Three different atoms in a one-dimensional trap

Atoms A, B and C of masses 1, 2 and 3 move on a continuous line, each in a harmonic trap with ħ = ω = 1. Pairs repel by gδ(x − x′), with g(AB) = 2, g(AC) = 3 and g(BC) = 10. E is the lowest level of even parity of the internal motion, without the centre of mass's ½.

Bounds are rounded outwards (lower ones down, upper ones up). Gaps come from the printed numbers.

In mass-scaled coordinates this is a plane oscillator, where a pair of reduced mass μ makes a δ line of strength γ = g√μ: 2√(2/3) = 1.6330 for AB, 3√(3/4) = 2.5981 for AC and 10√(6/5) = 10.954 for BC. Each ordering fills a wedge of angle φ, with cos²φ = (2/3) × (3/4)/1² = 1/2 (45.00°) for BAC, cos²φ = (2/3) × (6/5)/2² = 1/5 (63.43°) for ABC and cos²φ = (3/4) × (6/5)/3² = 1/10 (71.57°) for ACB. Free levels are 1, 3, 3, 3, 5, 5, 5, 5, …, and hard cores on all three pairs give 1 + 180°/71.57° in ACB, so 1 ≤ E ≤ 3.516.

In the free state with (0, 0) quanta along and across AB, √π V = 1.6330 + 2.5981 + 10.954 ≈ 15.185, so first order estimates 1 + 15.185/√π = 9.567, beyond even the hard-core value.

Weinstein weakens each line by letting it act on only n Hermite modes. With G their free resolvent, each negative eigenvalue of 1/γ + G(ε) is a level lifted above ε. Take ε = 2.34 and the mode exp(−x²/2), which leaves 1.84 for the motion across. On one line G = Γ(−0.67)/2Γ(−0.17) = 0.3034. Between lines √π G = Σⱼ C(2j, j) 4⁻ʲ cos²ʲφ/(2j + 1 − ε):
AB and AC: −1/1.34 + (1/4)/0.66 + (3/32)/2.66 + (5/128)/4.66 + (35/2048)/6.66 + …, so the whole series gives G = −0.1805
AB and BC: −1/1.34 + (1/10)/0.66 + (3/200)/2.66 + (1/400)/4.66 + (7/16000)/6.66 + …, so G = −0.3320
AC and BC: −1/1.34 + (1/20)/0.66 + (3/800)/2.66 + (1/3200)/4.66 + 2.73×10⁻⁵/6.66 + …, so G = −0.3775.
On AB, AC and BC, 1/γ + G = [[0.6124 + 0.3034, −0.1805, −0.3320], [−0.1805, 0.3849 + 0.3034, −0.3775], [−0.3320, −0.3775, 0.0913 + 0.3034]], with eigenvalues −0.016, 0.937 and 1.08. Of one free level under 2.34, none can stay, so E ≥ 2.34. At 2.39, [[0.968, −0.147, −0.310], [−0.147, 0.741, −0.359], [−0.310, −0.359, 0.447]] lifts zero of one, too few.

Rayleigh–Ritz with polynomials in each wedge's polar coordinates gives upper bounds. Gaps are relative to the shift from 1, about 2.00.
n | trial functions | lower | upper | gap | time
1 | 7 | 2.34 | 3.25 | 46% | 90 ms
2 | 19 | 2.954 | 3.004 | 2.5% | 0.096 s
4 | 61 | 2.9942 | 2.9999 | 0.29% | 0.12 s
8 | 127 | 2.9986 | 2.9999 | 0.065% | 0.18 s
16 | 271 | 2.99955 | 2.99989 | 0.017% | 0.36 s
32 | 433 | 2.999784 | 2.999882 | 0.0049% | 0.92 s
So 2.999784 ≤ E ≤ 2.999882. Eight modes give 2.423 without AB (whose trial ⟨V⟩ is 0.218), 2.274 without AC (whose trial ⟨V⟩ is 0.250) and 1.981 without BC (whose trial ⟨V⟩ is 0.103).

The same methods enclose the other low levels of this symmetry.
level | free | bounds (lower at n = 8) | all cores hard
second | 3 | [3.390101, 3.390115] | 1 + 180°/63.43° ≈ 3.838 in ABC
third | 3 | [4.209852, 4.209932] | 1 + 180°/45.00° ≈ 5.000 in BAC
fourth | 3 | [4.8908, 4.8953] | 3 + 180°/71.57° ≈ 5.515 in ACB
fifth | 5 | [5.354736, 5.354760] | 3 + 180°/63.43° ≈ 5.838 in ABC
sixth | 5 | [5.676705, 5.676707] | 1 + 360°/71.57° ≈ 6.030 in ACB

Scaling all couplings:
g(AB), g(AC), g(BC) | lower at n = 16 | upper
0.2, 0.3, 1 | 1.626186 | 1.626256
1, 1.5, 5 | 2.56001 | 2.56042
4, 6, 20 | 3.29935 | 3.29949
20, 30, 100 | 3.478776 | 3.478799